Weighted Anderson clusters for the spin-(½, 1, 1) Heisenberg AB₂ chain

Each cell n ∈ ℤ has spins aₙ, bₙ and cₙ of lengths ½, 1 and 1 (ħ = 1), and

H = Σₙ [aₙ·bₙ + aₙ·cₙ + bₙ·aₙ₊₁ + cₙ·aₙ₊₁].

Bound the ground-state energy per cell, e, by sharing each coupling among its copies in a finite cluster, equally and then optimally.

Gaps and percentage ranges come from the printed, rounded bounds, and the ranges are rounded outwards (lower ends down, upper ends up).

If the translates of K add up to H, then e is at least K's lowest level. All bounds are verified and rounded outwards. On the consecutive sites a₁, b₁, c₁, a₂ (written a₁…a₂), equal shares give

K = a₁·b₁ + a₁·c₁ + b₁·a₂ + c₁·a₂.

For total spin 1, with a₁ + b₁ and a₁ + b₁ + c₁ of lengths (½, ½), (3/2, ½), (½, 3/2) or (3/2, 3/2), the matrix is [[−4/9, −2√2/9, −√2/9, √10/9], [−2√2/9, −2/9, −1/9, √5/9], [−√2/9, −1/9, −23/9, −4√5/9], [√10/9, √5/9, −4√5/9, −7/9]]. The sectors of K begin at −2 for total spin 0 (2 multiplets), −3 for 1 (4), −1 for 2 (3) and 2 for 3 (1). So e ≥ −3.

On b₁…b₃, equal shares give

K = (1/2) (a₂·b₂ + a₃·b₃ + b₁·a₂ + b₂·a₃ + c₁·a₂ + c₂·a₃) + a₂·c₂.

The lowest sectors of K begin at −2.037 for total spin 1 (51 multiplets), −2.244 for 2 (55), −2.425 for 3 (39) and −2.584 for 4 (19). So e ≥ −2.584.

The lowest multiplet has ⟨a₂·b₂⟩ = −0.55 and ⟨a₃·b₃⟩ = −0.68; ⟨b₁·a₂⟩ = −0.55 and ⟨b₂·a₃⟩ = −0.67; ⟨c₁·a₂⟩ = −0.55 and ⟨c₂·a₃⟩ = −0.63. To first order, moving part of a positive coupling to a copy with a higher mean raises the level. Optimizing and rounding gives

K = 0.98 a₂·b₂ + 0.02 a₃·b₃ + a₂·c₂ + 0.96 b₁·a₂ + 0.04 b₂·a₃ + 0.96 c₁·a₂ + 0.04 c₂·a₃.

The lowest sectors of K begin at −2.479 for total spin 2, −2.489 for 3, −2.499 for 4 and −2.389 for 5. So e ≥ −2.499.

Matrix-product states of bond dimension χ give e ≤ −2.362 (χ = 2) and −2.474 (χ = 4 to 48). For 10 of the 17 clusters tried, picked by their results, the table has the lower bound with equal shares, that level's total spin, and the bound with optimized shares. A gap is the distance to −2.474 as a fraction of |e| ≈ 2.474.

cluster | spins | states | equal shares | total spin | gap | optimized | gap | time
a₁…a₂ | 4 | 36 | −3 | 1 | 21% | −3 | 21% | 0.01 s
b₁…c₂ | 5 | 162 | −2.5 | 7/2 | 1.1% | −2.5 | 1.1% | 0.01 s
a₁…c₂ | 6 | 324 | −2.642 | 3 | 6.8% | −2.5 | 1.1% | 0.03 s
b₁…a₃ | 6 | 324 | −2.642 | 3 | 6.8% | −2.5 | 1.1% | 0.04 s
c₁…b₃ | 6 | 324 | −2.742 | 3 | 11% | −2.742 | 11% | 0.03 s
b₁…b₃ | 7 | 972 | −2.584 | 4 | 4.4% | −2.499 | 1.0% | 0.06 s
a₁…b₃ | 8 | 1944 | −2.648 | 7/2 | 7.0% | −2.499 | 1.0% | 0.2 s
b₁…c₃ | 8 | 2916 | −2.488 | 5 | 0.57% | −2.487 | 0.53% | 0.1 s
a₁…c₃ | 9 | 5832 | −2.575 | 9/2 | 4.1% | −2.487 | 0.53% | 0.3 s
b₁…b₄ | 10 | 17496 | −2.536 | 11/2 | 2.5% | −2.486 | 0.49% | 0.8 s

So −2.486 ≤ e ≤ −2.474. The lower bound comes from the row b₁…b₄, whose shares are listed below. The cluster c₁…b₃, which cuts a₁·c₁, b₁·a₂ on the left and a₃·c₃, b₃·a₄ on the right, leaves an optimized gap of 0.268, which is 10 times the 0.026 of a₁…c₂, which cuts b₀·a₁, c₀·a₁ on the left and b₂·a₃, c₂·a₃ on the right. On a₁…b₃ optimizing gains 0.149. With the rest kept equal, reweighting aₙ·bₙ alone recovers 3% of the unrounded gain; aₙ·cₙ alone, 16%; bₙ·aₙ₊₁ alone, 1%; cₙ·aₙ₊₁ alone, 2% (separate gains need not add up).

On b₁…b₄, the rounded shares below, listed from left to right, prove e ≥ −2.486. At the optimum, some state of the lowest level gives all copies of a term one mean. The means are uncertified.

term | copies' means at equal shares | new shares | common mean at the optimum | trial state
aₙ·bₙ | −0.59, −0.59, −0.68 | 0.46, 0.53, 0.01 | −0.621 | −0.619
aₙ·cₙ | −0.70, −0.71 | 0.47, 0.53 | −0.625 | −0.619
bₙ·aₙ₊₁ | −0.59, −0.58, −0.66 | 0.43, 0.55, 0.02 | −0.620 | −0.619
cₙ·aₙ₊₁ | −0.59, −0.57, −0.64 | 0.43, 0.55, 0.02 | −0.620 | −0.619

The classical energy is −2, so fluctuations deepen it by 23.7 to 24.3%. Linear spin-wave theory gives −2.4686, above [−2.486, −2.474].

With coupling J on cₙ·aₙ₊₁, the cluster b₁…b₃ has these rounded best shares. The upper bounds use χ ≤ 16.

J | equal-share bound | shares of aₙ·bₙ | bₙ·aₙ₊₁ | cₙ·aₙ₊₁ | e ≥ | e ≤
0.25 | −2.209 | 1, 0 | 1, 0 | 0.25, 0 | −2.099 | −2.073
0.5 | −2.318 | 1, 0 | 1, 0 | 0.5, 0 | −2.217 | −2.191
1.5 | −2.903 | 1, 0 | 1, 0 | 1.5, 0 | −2.837 | −2.806
2 | −3.263 | 0.9, 0.1 | 1, 0 | 1.8, 0.2 | −3.207 | −3.176